The total spin of the ground state of a Heisenberg magnet on a graph of seven sites and ten bonds

Site i has spin sᵢ and spin vector Sᵢ (ħ = 1). How large can the total spin of a ground state be, and how much does a larger spin cost?
  H = 2S₁·S₂ + 3S₁·S₃ + 3S₂·S₃ + 2S₂·S₄ + 3S₂·S₅ + S₃·S₅ + S₃·S₆ + 3S₄·S₅ + S₅·S₆ + 3S₆·S₇, with all spins 1/2

Bounds are rounded outwards (lower ones down, upper ones up). Percentages come from the rounded numbers as printed.

First take a + b + c, where a = (1,3)(2,5)(6,7), b = (1,3)(4,5)(6,7), c = (2,3)(4,5)(6,7) are products of singlets (↑↓ − ↓↑)/√2, with the free spin up. Between two of them, Sᵢ·Sⱼ is −3/4 or 3/4 times the overlap if their bonds link i to j in an odd or even number of steps, and otherwise 0. So
  ⟨a|H|a⟩ = (3/4)(−3 − 3 − 3) = −27/4
  ⟨a|b⟩ = 1/2, ⟨a|H|b⟩ = (3/8)(−3 + 2 − 3 − 3 − 3) = −15/4
  ⟨a|c⟩ = 1/4, ⟨a|H|c⟩ = (3/16)(2 − 3 − 3 + 2 − 3 + 1 − 3 − 3) = −15/8
  ⟨b|H|b⟩ = (3/4)(−3 − 3 − 3) = −27/4
  ⟨b|c⟩ = 1/2, ⟨b|H|c⟩ = (3/8)(2 − 3 − 3 − 3 − 3) = −15/4
  ⟨c|H|c⟩ = (3/4)(−3 − 3 − 3) = −27/4
and ⟨H⟩ = [−27/4 + 2·(−15/4) + 2·(−15/8) − 27/4 + 2·(−15/4) − 27/4]/[1 + 2·(1/2) + 2·(1/4) + 1 + 2·(1/2) + 1] = −78/11 ≤ −7.0909.

If the spins of two groups of sites add up to p ≥ q, the scalar product of their spin vectors is at least −q(p + 1). Over all pairs of a group with total spin S, Σ Sᵢ·Sⱼ = [S(S+1) − Σ sᵢ(sᵢ+1)]/2. Two groups of sites whose spins add up to p and q have, at total spin S, a scalar product of at least [S(S+1) − p(p+1) − q(q+1)]/2. When a block's field μ equals one of its allowed values of S, S(S+1)/2 − μS is least there. A multiplet of spin 3/2 or more has a member with Σᵢ Sᵢᶻ ≥ 3/2. On it, write H as the sum of the left sides in
  S₁·S₃ − (S₁ + S₃)ᶻ ≥ (2 − 2·(3/4))/2 − 1 = −3/4
  S₄·S₅ − (S₄ + S₅)ᶻ ≥ −3/4
  2[S₆·S₇ − (S₆ + S₇)ᶻ] ≥ 2[(2 − 2·(3/4))/2 − 1] = −3/2
  S₆·(S₃ + S₅ + S₇) ≥ −(1/2)·(5/2) = −5/4
  (4/3)[S₁·S₂ + S₁·S₃ + S₂·S₃] ≥ (4/3)(3/4 − 3·(3/4))/2 = −1
  (2/3)[S₁·S₂ + S₁·S₃ + S₂·S₃ − (3/2)(S₁ + S₂ + S₃)ᶻ] ≥ (2/3)[(15/4 − 3·(3/4))/2 − 9/4] = −1
  S₂·S₃ + S₂·S₅ + S₃·S₅ ≥ (3/4 − 3·(3/4))/2 = −3/4
  (4/3)[S₂·S₄ + S₂·S₅ + S₄·S₅] ≥ −1
  (2/3)[S₂·S₄ + S₂·S₅ + S₄·S₅ − (3/2)(S₂ + S₄ + S₅)ᶻ] ≥ −1
  2Σᵢ Sᵢᶻ ≥ 3
The shared terms add up: 1 + 4/3 + 2/3 = 3 for S₁·S₃, S₄·S₅, S₂·S₅; −1 − (2/3)·(3/2) + 2 = 0 for S₁ᶻ, S₃ᶻ, S₄ᶻ, S₅ᶻ; 2 + 1 = 3 for S₆·S₇; −2 + 2 = 0 for S₆ᶻ, S₇ᶻ; 4/3 + 2/3 = 2 for S₁·S₂, S₂·S₄; 4/3 + 2/3 + 1 = 3 for S₂·S₃; −(2/3)·(3/2) − (2/3)·(3/2) + 2 = 0 for S₂ᶻ. So its energy is at least −6.

Every ground state therefore has spin 1/2, and reaching spin 3/2 costs at least −6 + 78/11 = 12/11 ≥ 1.0909. Numerically (uncertified) the two energies are −7.171 and −4.737, so that is 45% of the true cost.